Ground-state energy of a 4:1 mixture of parallel dipoles with Z = 1 and 13 in 2 dimensions

Classical parallel dipoles of the species P and Q, with moments Z = 1 and 13, fill a plane in the proportions 4:1. The pair energy is Z_i Z_j/r³. The dipoles are normal to the plane, and there is one per unit area on average. Bound E₀, the infimum of the energy per formula unit P₄Q over all periodic arrangements, with any cell.

Bounds are rounded outwards (lower ones down, upper ones up). Gaps and other differences come from the printed bounds.

Write 1/r³ = (2/√π) ∫ √τ exp(−τr²) dτ. Each Gaussian is nonnegative and so is its transform, so it contributes at least the larger of 0 and ½[(289/5)π/τ − 173], from the mean density and ΣZ² = 173. They cross at τ = (289/865)π. Integrating gives Onsager's smearing bound, E₀ ≥ (4π/3) × 173 × (289/865)^(3/2) ≥ 139.9.

A crystal with the energy ε per particle at density 1 has ερ^(3/2) at density ρ. Coexisting crystals at equal pressure then have the mean energy ⟨ε^(2/5)⟩^(5/2), so the table gives ε^(2/5). It has the pure crystals and the best compounds tried (overall or for this composition), whose free parameters are tuned within a range.
formula | structure type | if unmixed | change | value, at most
P | triangular | – | – | 1.81637
Q | triangular | – | – | 14.13700
PQ | checkerboard | 7.97669 | −0.11 | 7.86897
P₂Q | double rows (b/a = 2.19) | 5.92325 | −0.12 | 5.79844
P₂Q | centred honeycomb | 5.92325 | −0.12 | 5.80216
P₃Q | centred kagome | 4.89653 | −0.072 | 4.82483
P₄Q | squares in squares | 4.28050 | −0.12 | 4.16270
P₆Q | triangles in triangles | 3.57646 | −0.10 | 3.47222
The lowest combination with the right composition is P₄Q, with E ≤ 176.77. Here P₄Q is p4mm with a = 2.236, Q at (0, 0), P at (0.252, 1/2).

More generally, replace each pair energy by a smooth h_ij(r) that is no larger. If the matrix of Fourier transforms ĥ_ij(k) is positive semidefinite, the sum of h over all pairs and self-pairs is a sum of squares over k, so keeping k = 0 alone gives E₀ ≥ [Σ n_i n_j ĥ_ij(0)/5 − Σ n_i h_ii(0)]/2, where n = 4, 1. A semidefinite program takes h_ij as a Gaussian-smoothed pair energy plus a polynomial in r² times a Gaussian, and interval arithmetic verifies it. Its dual is the relaxed optimum, a set of neighbour shells (uncertified, and counted only above 0.02 neighbours) that no crystal need have. The table has the nearest shell of each kind of pair. Gaps are relative to the size of the upper bound.
method | P around P | Q around P | Q around Q | lower bound | gap | seconds (per Gaussian width)
Gaussians | – | – | – | 139.9 | 21% | –
degree 3 | 3.24 at 0.86 | 3.66 at 1.40 | – | 173.91 | 1.6% | 0.4
degree 7 | 2.6 at 0.82 | 2.49 at 1.30 | 6.98 at 2.46 | 175.24 | 0.87% | 0.5
degree 15 | 2.66 at 0.82 | 2.41 at 1.30 | 6.03 at 2.40 | 175.34 | 0.81% | 0.99
degree 25 | 2.66 at 0.82 | 2.41 at 1.30 | 6 at 2.40 | 175.35 | 0.80% | 2.6
So 175.35 ≤ E₀ ≤ 176.77. For comparison, P₄Q has 2 P around P at 0.78, 2 Q around P at 1.25 and 4 Q around Q at 2.24.

Do the species mix? For one species with Z = 1 at density 1, the same method proves an energy ε of at least 4.4463725 per particle. By scaling, a fully separated state, whatever its crystals, has E ≥ 5[Σ n (Z²ε)^(2/5)/5]^(5/2) ≥ 189.54, and the pure crystals above give E ≤ 189.55. The combination above is lower, so mixing saves between 12.77 and 14.2 per formula unit.